Contact forces on a line: energy bounds for AAB, AAC and AABC with masses 6 : 3 : 1

Particles on a continuous line, at zero total momentum, have H = Σpᵢ²/2mᵢ − Σgᵢⱼ δ(xᵢ − xⱼ), with ħ = 1, masses m_A = 6, m_B = 3 and m_C = 1, and couplings g_AA = 0, g_AB = 1, g_AC = 3 and g_BC = 4. Like particles are bosons. Bound the bottom E of the spectrum of AAB, AAC and AABC, and test its stability.

Bounds given as decimals are rounded outwards (lower ones down, upper ones up), and decimal values of ε down. Percentages come from the printed numbers.

Pairs. If the kinetic energy is shared out as Σaᵢⱼpᵢⱼ², with pᵢⱼ conjugate to xᵢ − xⱼ, each attractive pair contributes at least −g²/4a. With μ the reduced mass, the naive a = 1/[2μ(N − 1)], for N particles, drops the pairs' overall motion, and Hall and Post's a = (mᵢ + mⱼ)/(2μΣm) does not. Their optimized version also mixes spectators' momenta into each pᵢⱼ (particles are numbered alphabetically). Percentages are gaps to the best upper bound, relative to its size.
For AAB, the attractive pairs AB get a = 1/8 and E ≥ 2 × (−2) = −4 (85%), or a = 3/20 and E ≥ 2 × (−5/3) = −10/3 (54%). With p₁₃ = (p₁ − p₃)/2 − (2/17)p₂, the shares can be a = 0.2180, rounded down, and E ≥ −2.294 (5.9%).
For AAC, the attractive pairs AC get a = 7/24 and E ≥ 2 × (−54/7) = −108/7 (67%), or a = 49/156 and E ≥ 2 × (−351/49) = −702/49 (55%). With p₁₃ = (p₁ − p₃)/2 + (5/76)p₂, the shares can be a = 0.44187, rounded down, and E ≥ −10.184 (10%).
For AABC, the attractive pairs AB, AC and BC get a = (1/12, 7/36, 2/9) and E ≥ 2 × (−3) + 2 × (−81/7) − 18 = −330/7 (92%), or a = (9/64, 49/192, 1/6) and E ≥ 2 × (−16/9) + 2 × (−432/49) − 24 ≥ −45.19 (84%). With p₁₃ = (p₁ − p₃)/2 − (1/70)(p₂ + p₄), p₁₄ = (p₁ − p₄)/2 + (1/14)(p₂ + p₃) and p₃₄ = (p₃ − p₄)/2 + (7/82)(p₁ + p₂), the shares can be a = (0.097901, 0.31269, 0.41626), rounded down, and E ≥ −29.11 (19%).

Orderings. Cut space into the orderings of the particles, and split each contact's g into shares y and y′ for the two orderings that meet there. In one ordering, give the particles numbers u that step up by y from left to right. Completing the squares |∂ᵢΨ + 2mᵢuᵢΨ|², with Σmu shifted to 0, absorbs those shares and leaves the energy ε = −2[Σmu² − (Σmu)²/Σm], so E ≥ min ε. One choice is y = g/2. Another is Barta's, 2mᵢuᵢ = −∂ᵢ ln ψ for ψ = exp(−Σκᵢⱼ|xᵢ − xⱼ|) with κ = μg, and then ε is ψ's local energy. Mirror images are counted together.
For AAB, κ = 0 (AA) and 2 (AB).
ordering | ε for y = g/2 | 2mu from ψ | its ε
AAB | −6/5 | −2, −2, 4 | −10/3
ABA | −6 | −2, 0, 2 | −2/3
Halving is limited by ABA, where u = (0, 1/2, 1) and E ≥ −2[27/4 − (15/2)²/15] = −6 (177%). Barta's choice is limited by AAB, and gives E ≥ −10/3 (54%).
For AAC, κ = 0 (AA) and 18/7 (AC).
ordering | ε for y = g/2 | 2mu from ψ | its ε
AAC | −54/13 | −18/7, −18/7, 36/7 | −702/49
ACA | −54 | −18/7, 0, 18/7 | −54/49
Halving is limited by ACA, where u = (0, 3/2, 3) and E ≥ −2[225/4 − (39/2)²/13] = −54 (485%). Barta's choice is limited by AAC, and gives E ≥ −702/49 (55%).
For AABC, κ = 0 (AA), 2 (AB), 18/7 (AC) and 3 (BC).
ordering | ε for y = g/2 | 2mu from ψ | its ε
AABC | −12 | −32/7, −32/7, 1, 57/7 | −36.81
AACB | −60 | −32/7, −32/7, 15/7, 7 | −13.95
ABAC | −27/2 | −32/7, −3, −4/7, 57/7 | −36.43
ABCA | −108 | −32/7, −3, 3, 32/7 | −9.49
ACAB | −147/2 | −32/7, −3, 4/7, 7 | −14.44
BAAC | −6 | −7, −4/7, −4/7, 57/7 | −41.38
Halving is limited by ABCA, where u = (0, 1/2, 5/2, 4) and E ≥ −2[103 − 28²/16] = −108 (340%). Barta's choice is limited by BAAC, and gives E ≥ −41.38 (69%).

Best shares. Maximizing min ε, with y + y′ ≥ g at each contact, is a convex problem, whose solution is rounded here. The last column compares its multipliers with the orderings' probabilities in the best one-term trial state, each rounded so that they add up to 1. For AAB:
ordering | y | ε | probability
AAB | 0, 0.69 | −2.286 | 0.691 / 0.591
ABA | 0.31, 0.31 | −2.307 | 0.309 / 0.409
So E ≥ −2.307, and with six decimals in y, E ≥ −2.292 (5.8%, 0.05 s).
For AAC:
ordering | y | ε | probability
AAC | 0, 2.35 | −10.196 | 0.783 / 0.657
ACA | 0.65, 0.65 | −10.140 | 0.217 / 0.343
So E ≥ −10.196, and with six decimals in y, E ≥ −10.184 (10%, 0.01 s).
For AABC:
ordering | y | ε | probability
AABC | 0, 0.51, 3.22 | −25.93 | 0.207 / 0.173
AACB | 0, 1.46, 0.78 | −26.01 | 0.136 / 0.153
ABAC | 0.11, 0.49, 3.21 | −25.94 | 0.203 / 0.179
ABCA | −0.02, 2, −0.21 | −25.79 | 0.114 / 0.176
ACAB | −0.26, 1.54, 1.02 | −25.91 | 0.127 / 0.158
BAAC | 0.89, 0, 3.26 | −25.97 | 0.213 / 0.161
So E ≥ −26.01, and with six decimals in y, E ≥ −25.93 (5.8%, 0.03 s).

Upper bounds. The state exp(−Σ c × gap between neighbours) is continuous if each rate c depends only on the two groups that the gap separates, and an ordering then has weight Π1/c, as does its mirror image.
For AAB, ψ has c = 2 (A|AB) and 4 (B|AA), and the weighted mean of its ε gives E ≤ −2. Rates (2.6, 3.6) give −2.135, and a sum of six such terms gives −2.166 (0.2 s).
For AAC, ψ has c = 18/7 (A|AC) and 36/7 (C|AA), and the weighted mean of its ε gives E ≤ −54/7. Rates (4.4, 4.6) give −9.007, and a sum of six such terms gives −9.238 (0.2 s).
For AABC, ψ has c = 32/7 (A|ABC), 7 (B|AAC), 57/7 (C|AAB), 64/7 (AA|BC) and 53/7 (AB|AC), and the weighted mean of its unrounded ε gives E ≤ −22.07. Rates (7.1, 7.9, 7, 9.9, 9.6) give −24.10, and a sum of six such terms gives −24.52 (1.7 s).

Result. The same method bounds the fragments, whose energies are the break-up thresholds. For AAB, −2.292 ≤ E ≤ −2.166. The thresholds obey E(AB) ≥ −1 and E(AA) ≥ 0, so AAB is stable by at least 1.1. For AAC, −10.184 ≤ E ≤ −9.238. The thresholds obey E(AC) ≥ −27/7 and E(AA) ≥ 0, so AAC is stable by at least 5.3. For AABC, −25.93 ≤ E ≤ −24.52. The thresholds obey E(ABC) ≥ −14.83, E(AAC) ≥ −10.19, E(BC) + E(AA) ≥ −6.00 and E(AC) + E(AB) ≥ −4.86, and the rest are no lower than the last, so AABC is stable by at least 9.6.